Local energies of the spin-(3/2, ½) Heisenberg chain with a staggered field along x

Each cell n ∈ ℤ has spins aₙ and bₙ of lengths 3/2 and ½ (ħ = 1), and

H = Σₙ [aₙ·bₙ + bₙ·aₙ₊₁ + 0.1 aˣₙ − 0.1 bˣₙ].

Bound the ground-state energy per cell, e, by Barta's inequality with Jastrow functions.

Bounds are rounded outwards (lower ones down, upper ones and ⟨H⟩ up), but a fraction's decimal after ≈ is rounded to the nearest. Gaps come from the printed bounds.

Turning every aₙ by π about z leaves no positive off-diagonal element. The ground state is then nonnegative, so for any ψ > 0, e is an average of the local energy Hψ/ψ per cell over configurations, and at least its minimum. For spins of length s and z component m, put ψ = φ Π √binomial(2s, s + m). A step from m to m ± 1 then contributes s ∓ m in place of a square root. A pattern lists the sites in the order a₁, b₁, a₂, … and repeats. Single and double arrows are m = ±½ and ±3/2.

For φ = 1 the local energy is 1.3 on ⇑↑, −4.7 on ⇑↓, −0.7 on ↑↑, −2.7 on ↑↓ and −3.7 on ⇑↓↑↓, and a search of all patterns finds nothing lower than −4.7.

For φ = Πₙ u^((aᶻₙ)²), lowering aᶻₙ and raising bᶻₙ multiplies φ by u^(−2aᶻₙ + 1); lowering bᶻₙ and raising aᶻₙ₊₁, by u^(2aᶻₙ₊₁ + 1); lowering aᶻₙ, by u^(−2aᶻₙ + 1); lowering bᶻₙ, by 1 (with the values before the move).

pattern | local energy | at u = 5/3
⇑↑ | 1.45 − 0.15u⁻² | 1.3960
⇑↓ | −1.55 − 3.15u⁻² | −2.6840
↑↑ | 0.35 − 1.05u² | −2.5667
↑↓ | −2.65 − 0.05u² | −2.7889
⇑↓↑↓ | −2.1 − 1.575u⁻² − 0.025u² | −2.7364

Each piece of the local energy depends on at most two consecutive spins, so a configuration is a path through overlapping words, and the lowest is a cycle. The table shows a few, including the lowest from a search of them all, the pattern ↑↓, so e ≥ −251/90 ≈ −2.7889.

For φ = Πₙ u^(2 (aᶻₙbᶻₙ + bᶻₙaᶻₙ₊₁)), lowering aᶻₙ and raising bᶻₙ multiplies φ by u^(−2bᶻₙ₋₁ + 2aᶻₙ + 2aᶻₙ₊₁ − 1); lowering bᶻₙ and raising aᶻₙ₊₁, by u^(−2aᶻₙ − 2aᶻₙ₊₁ + 2bᶻₙ₊₁ − 1); lowering aᶻₙ, by u^(−2bᶻₙ₋₁ − 2bᶻₙ); lowering bᶻₙ, by u^(−2aᶻₙ − 2aᶻₙ₊₁).

pattern | local energy | at u = 13/16
⇑↑ | 1.5 − 0.05u⁻⁶ − 0.15u⁻² | 1.0990
⇑↓ | −1.5 − 0.15u² − 3.05u⁶ | −2.47651
↑↑ | 0.5 − 1.15u⁻² − 0.05u² | −1.2750
↑↓ | −0.5 − 0.05u⁻² − 2.15u² | −1.9951
⇑↑↓↓ | −1.15 − 0.5u⁻⁴ − 0.025(u⁻² + u²) | −2.3517
⇑↑⇓↓ | −0.2 − 1.5u⁻² | −2.4722

With words of four spins, the search finds no cycle below the pattern ⇑↓, so e ≥ −2.4766.

A matrix-product state of bond dimension 32 gives e ≤ −2.140. Each row below optimizes one factor for every product of z components of its type and of even degree. Distances count places in the order above. The factors printed above were simplified, so a row of the same type can do better. A gap is the distance to −2.140 as a fraction of |e| ≈ 2.140.

products | factors | e ≥ | gap | some lowest patterns | ⟨H⟩ in ψ | time
one site | 1 | −2.779 | 30% | ↓↑, ⇓↑ | −1.278 | 0.01 s
pairs, distance ≤ 1 | 3 | −2.475 | 16% | ⇓↑, ⇑↓⇓↑, ↑↑↓↓ | −2.091 | 0.01 s
pairs, distance ≤ 2 | 5 | −2.285 | 6.8% | ⇑↓, ⇓↑, ↑↑↓↓ | −2.080 | 0.02 s
pairs, distance ≤ 3 | 7 | −2.279 | 6.5% | ⇑↓, ⇓↑, ↑↑↓↓ | −2.108 | 0.07 s
pairs, distance ≤ 4 | 9 | −2.251 | 5.2% | ⇑↓, ⇓↑, ↑↑↓↓ | not computed | 1 s
degree ≤ 4, distance ≤ 2 | 13 | −2.218 | 3.6% | ⇑↓, ↑↓, ⇓↑ | −2.119 | 0.3 s
degree ≤ 4, distance ≤ 3 | 25 | −2.188 | 2.2% | ⇑↓, ⇓↑, ↓↑⇓↑ | −2.1349 | 2 s

So local energies and that state give −2.188 ≤ e ≤ −2.140. The lower bound comes from the optimized factors of the row “degree ≤ 4, distance ≤ 3”, by a separate certificate that is not printed. For comparison, locally translation-invariant density matrices on five spins give e ≥ −2.160 (0.2 s), a gap of 0.020, which is 2.4 times narrower than the 0.048 of local energies. Altogether, with those density matrices, −2.160 ≤ e ≤ −2.140.